Moment hierarchy for the transverse-field Ising ferromagnet on a bond-depleted square lattice, J = (−1, −0.5, −0.5), h = 1.5

Spins 1/2 with Pauli matrices X, Y, Z sit on an infinite square lattice with 1/8 of its bonds removed. Its 2D cell has four sites (A1, A2, B1, B2), and A2(1,0) is A2 shifted by (1,0) cells. Each cell's seven bonds form three symmetry classes:
class 1, J₁ = −1: A1–A2, A1–A2(1,0) (making chains)
class 2, J₂ = −0.5: B1–B2 (making dimers)
class 3, J₃ = −0.5: A1–B1(1,1), A1–B2, A2–B1, A2–B2(0,1) (making chains)
H = Σ J ZᵢZⱼ − h Σ Xᵢ counts each bond once, with h = 1.5. Bound the ground-state energy per site, e.

Bounds and proved ranges are rounded outwards (lower ends down, upper ends up), and a tiny safety margin can shift even round values. Gaps and percentages come from the printed numbers.

Let z₁, z₂, z₃ be the means of ⟨ZZ⟩ over each class and x(A), x(B) those of ⟨X⟩ over each letter's sites. Then e = −0.5 z₁ − 0.125 z₂ − 0.5 z₃ − 0.75 x(A) − 0.75 x(B). Squares give a first bound. Products are symmetrized, so that anticommuting strings cancel, and a string outside H is bounded by ±1.
Call A1 site 0 and A2, A2(1,0), B2, B1(1,1) sites 1 to 4, with T₁ = Z₀Z₁+Z₀Z₂, T₂ = Z₀Z₃+Z₀Z₄ and T₃ = X₀. For V = −1.25 + 0.33 T₁ + 0.04 T₂ + T₃,
  0 ≤ V² = 1.5625 − 0.825 T₁ − 0.1 T₂ − 2.5 T₃ + 0.1089 T₁² + 0.0264 T₁T₂ + 0.66 T₁T₃ + 0.0016 T₂² + 0.08 T₂T₃ + T₃².
On average T₁ = 2z₁, T₂ = 2z₃, T₃ = x(A), T₁² ≤ 4, T₁T₂ ≤ 4, T₁T₃ = 0, T₂² ≤ 4, T₂T₃ = 0 and T₃² = 1, so −1.65 z₁ − 0.2 z₃ − 2.5 x(A) ≥ −3.1101.
Call B1 site 0 and B2, A2, A1(−1,−1) sites 1 to 3, with T₁ = Z₀Z₁, T₂ = Z₀Z₂+Z₀Z₃ and T₃ = X₀. For V = −1.25 + 0.17 T₁ + 0.29 T₂ + T₃,
  0 ≤ V² = 1.5625 − 0.425 T₁ − 0.725 T₂ − 2.5 T₃ + 0.0289 T₁² + 0.0986 T₁T₂ + 0.34 T₁T₃ + 0.0841 T₂² + 0.58 T₂T₃ + T₃².
On average T₁ = z₂, T₂ = 2z₃, T₃ = x(B), T₁² = 1, T₁T₂ ≤ 2, T₁T₃ = 0, T₂² ≤ 4, T₂T₃ = 0 and T₃² = 1, so −0.425 z₂ − 1.45 z₃ − 2.5 x(B) ≥ −3.125.
Multiplying by 0.3 and 0.3 and adding gives e ≥ −1.87053 + R, with the remainder R = −0.005 z₁ + 0.0025 z₂ − 0.005 z₃. Since z₁ ≤ 1, z₂ ≥ −1 and z₃ ≤ 1, R ≥ −0.0125. So e ≥ −1.8831.

Any state bounds e from above. These repeat a unit along the given cell vectors, perhaps with commuting or disjoint gates on top, so that interval arithmetic can evaluate them on the infinite lattice.
optimized unit | repeated by | e ≤
four unentangled spins | (1,0) (0,1) | −1.6568
four spins with 7 commuting gates exp(−iθSᶻSᶻ), one a bond, in local axes | (1,0) (0,1) | −1.6747
one 16-site cluster | (2,0) (0,2) | −1.6721
one 16-site cluster joined by three 4-site gates | (2,2) (1,−1) | −1.6761

The matrix ⟨P†Q⟩ over any list of operators is positive semidefinite in every state. A ground state averaged over symmetries keeps its energy, so entries can be equated under translations and 4 point operations, and many vanish or coincide by spin symmetries and time reversal. Optimizing over the remaining entries, or moments, is a semidefinite program, whose dual certificate is verified in interval arithmetic. Lists are centred on A1 and B1, with 1 included, and reach is the sum of an operator's sites' distances from the centre, in bonds. For example, with A1, A2, B2, A2(1,0) as sites 0 to 3, the matrix's real part includes
P \ Q | Z₀ | Z₁ | Z₂ | Z₃ | iY₀
Z₀ | 1 | z₁ | z₃ | z₁ | x(A)
Z₁ | z₁ | 1 | ⟨Z₁Z₂⟩ | ⟨Z₁Z₃⟩ | 0
Z₂ | z₃ | ⟨Z₁Z₂⟩ | 1 | ⟨Z₂Z₃⟩ | 0
Z₃ | z₁ | ⟨Z₁Z₃⟩ | ⟨Z₂Z₃⟩ | 1 | 0
iY₀ | x(A) | 0 | 0 | 0 | 1

rung | operators added (how many at each centre) | moments | e ≥ | relative gap to −1.6761 | uncertified z₁, z₂, z₃, x(A), x(B) | seconds
1 | X, Y, Z to reach 1 (15+12); H's own bond strings to reach 1 (4+3) | 35 | −1.7529 | 4.6% | 0.63, 0.42, 0.49, 0.69, 0.83 | <0.1
2 | X, Y, Z to reach 2 (39+30); H's own bond strings to reach 3 (14+11) | 168 | −1.7148 | 2.3% | 0.64, 0.39, 0.47, 0.65, 0.83 | <0.1
3 | other Pauli strings on bonds to reach 1 (32+24) | 335 | −1.6991 | 1.4% | 0.61, 0.37, 0.44, 0.66, 0.84 | 0.1
4 | products of spins two steps apart to reach 2 (126+81) | 1189 | −1.6927 | 0.99% | 0.60, 0.36, 0.43, 0.67, 0.85 | 1
5 | three-spin products to reach 2 (162+81) | 1351 | −1.6915 | 0.92% | 0.59, 0.35, 0.42, 0.67, 0.85 | 3
6 | X, Y, Z to reach 3 (75+63); H's own bond strings to reach 5 (32+25) | 3936 | −1.6864 | 0.61% | 0.61, 0.36, 0.43, 0.65, 0.84 | 21
Three-spin products live on connected triples.

Starting from rung 5's −1.6915, each group of operators is either dropped or extended by one shell, and the extensions' gains were used to choose rung 6:
operators | e ≥ if dropped | next reach (how many) | moments | e ≥ if extended
X, Y, Z | −1.6917 | 3 (75+63) | 3002 | −1.6865
H's own bond strings | −1.6922 | 5 (32+25) | 2278 | −1.6914
other Pauli strings on bonds | −1.6919 | not run | – | –
products of spins two steps apart | −1.6943 | not run | – | –
three-spin products | −1.6927 | not run | – | –
Dropping products of spins two steps apart costs most, 0.0028 or 18% of that rung's gap. Of the extensions that were run, that of X, Y, Z gains most, 0.005 or 32% of that rung's gap. Adding other Pauli strings on bonds gained 0.0157 at first, but only 0.0004 of that is lost by dropping them now.

Rung 6 raises the −1.8831 worked out above to −1.6864, with a separate certificate that isn't printed. So −1.6864 ≤ e ≤ −1.6761, which is 0.0193 to 0.0296 below the unentangled state's −1.6568. Quantum Monte Carlo on 896 sites at temperature 1/10 gives an uncertified −1.6772 ± 0.0004. Minimizing and maximizing a mean under rung 5 and e ≤ −1.6761 bounds it too.
symmetry-averaged mean | rung 6, uncertified | best trial state | proved range
z₁ | 0.607 | 0.635 | 0.391 to 0.767
z₂ | 0.360 | 0.375 | 0.133 to 0.555
z₃ | 0.432 | 0.450 | not run
x(A) | 0.654 | 0.621 | not run
x(B) | 0.841 | 0.828 | 0.719 to 0.943
ZZ on A1–B1 (2 steps) | 0.400 | not run | 0.189 to 0.575
ZZ on A1–B1(1,0) (2 steps) | 0.391 | not run | 0.169 to 0.573
ZZ on A1–A1(0,1) (3 steps) | 0.534 | not run | 0.180 to 0.762
ZZ on A1–B1(0,1) (3 steps) | 0.385 | not run | not run
ZZ on A1–A2(0,1) (4 steps) | 0.554 | not run | not run

At other values of h, rung 5 and a state with commuting gates, its repeating unit and angles chosen afresh for each row, give these bounds, beside some of the rung's uncertified means:
h | e ≥ | e ≤ | relative gap | x(A) | x(B) | ZZ on A1–B1
0 | −1.1251 | −1.1249 | 0.018% | 0.00 | 0.00 | 1.00
0.5 | −1.1875 | −1.1873 | 0.017% | 0.17 | 0.33 | 0.93
1 | −1.3753 | −1.3726 | 0.20% | 0.38 | 0.62 | 0.72
2 | −2.1173 | −2.0949 | 1.1% | 0.88 | 0.95 | 0.14
2.5 | −2.5875 | −2.5776 | 0.38% | 0.94 | 0.98 | 0.07
3.5 | −3.5598 | −3.5566 | 0.090% | 0.97 | 0.99 | 0.03